Temple and Schur bounds for Cu₄ as a centred triangle

All 4 sites are Cu²⁺ (s = 1/2). H = Σ J Sᵢ·Sⱼ over 6 bonds (model values, cm⁻¹):
J = 120 on 1–3
J = 100 on 1–2, 1–4
J = 60 on 2–4, 3–4
J = 50 on 2–3
Bound E(S), the lowest energy of total spin S, and find the ground state's spin.

Bounds are rounded outwards (lower ones down, upper ones up), and the squared elements w and the terms of Schur's sum are rounded up. Errors and differences come from the printed numbers.

With S(…) summing spins, H is H₀ = 50 S₂·S₃ + 60 S(2,3)·S₄ + 100 S₁·S(2,3,4) plus V = 20 S₁·S₃. If S(2,3) and S(2,3,4) have spins a and b, H₀ has Kambe's levels ε = −5 a(a+1) − 20 b(b+1) + 50 S(S+1) − 97.5. Also 20 S₁·S₃ ≥ −20×(1/2)×(1/2 + 1) = −15.

By Weyl, a sector's nth level is at least its nth ε − 15; ρ is this bound for n = 2. Its first Kambe state has ⟨H⟩ = η ≥ E, where each bond of V adds J × projection factors × the dot product of the groups it joins. V's squared elements w to other states follow from 6j symbols, and only nonzero ones are listed. Temple gives E ≥ η − Σw/(ρ − η) if η < ρ. The Schur complement gives E ≥ L if L < ρ and Σ w/(ε − 15 − L) ≤ η − L.

S = 1, 3 multiplets: (a, b) = (1, 3/2) at ε = −82.5, (1, 1/2) at −22.5, (0, 1/2) at −12.5.
  η = −82.5 + 20×(1/3)×(−5/4) = −545/6, between −90.834 and −90.833, and ρ = −37.5.
  To (1, 1/2) at −22.5: w = 20²×1/18 < 22.23
  To (0, 1/2) at −12.5: w = 20²×1/6 < 66.67
  Temple: E ≥ −90.834 − 88.9/53.333 ≥ −92.51.
  Schur: L = −92.27 works, as 22.23/54.77 + 66.67/64.77 ≤ 0.406 + 1.03 = 1.436 ≤ 1.436.

S = 0, 2 multiplets: (a, b) = (1, 1/2) at ε = −122.5, (0, 1/2) at −112.5.
  η = −122.5 + 20×(2/3)×(−3/4) = −132.5, and ρ = −127.5.
  To (0, 1/2) at −112.5: w = 20²×3/16 = 75
  Temple: E ≥ −132.5 − 75/5 ≥ −147.50, worse than Weyl's −137.5.
  Schur: L = −139.02 works, as 75/11.52 ≤ 6.511 ≤ 6.52. Weyl's −137.5 is better.

Diagonalization certifies −92.017 ≤ E(1) ≤ −92.016. Errors from that upper end, relative to η − E ≈ −90.833 + 92.016 = 1.183, with Schur and Ritz keeping the lowest Kambe states exactly:
  Weyl: ≥ −97.5 (464%)
  Temple: ≥ −92.51 (42%)
  1 state: ≥ −92.27 (21%), ≤ −90.833 (100%)
  2 states: ≥ −92.22 (17%), ≤ −91.14 (74%)
Second-order perturbation theory, −90.833 − 22.23/60 − 66.67/70 ≈ −92.16, is too low by 12% of η − E.

For other spins Weyl gives E(2) ≥ 102.5 from (1, 3/2). So S = 0 is lowest, by between −92.017 + 132.5 = 40.483 and −92.016 + 137.5 = 45.484 cm⁻¹.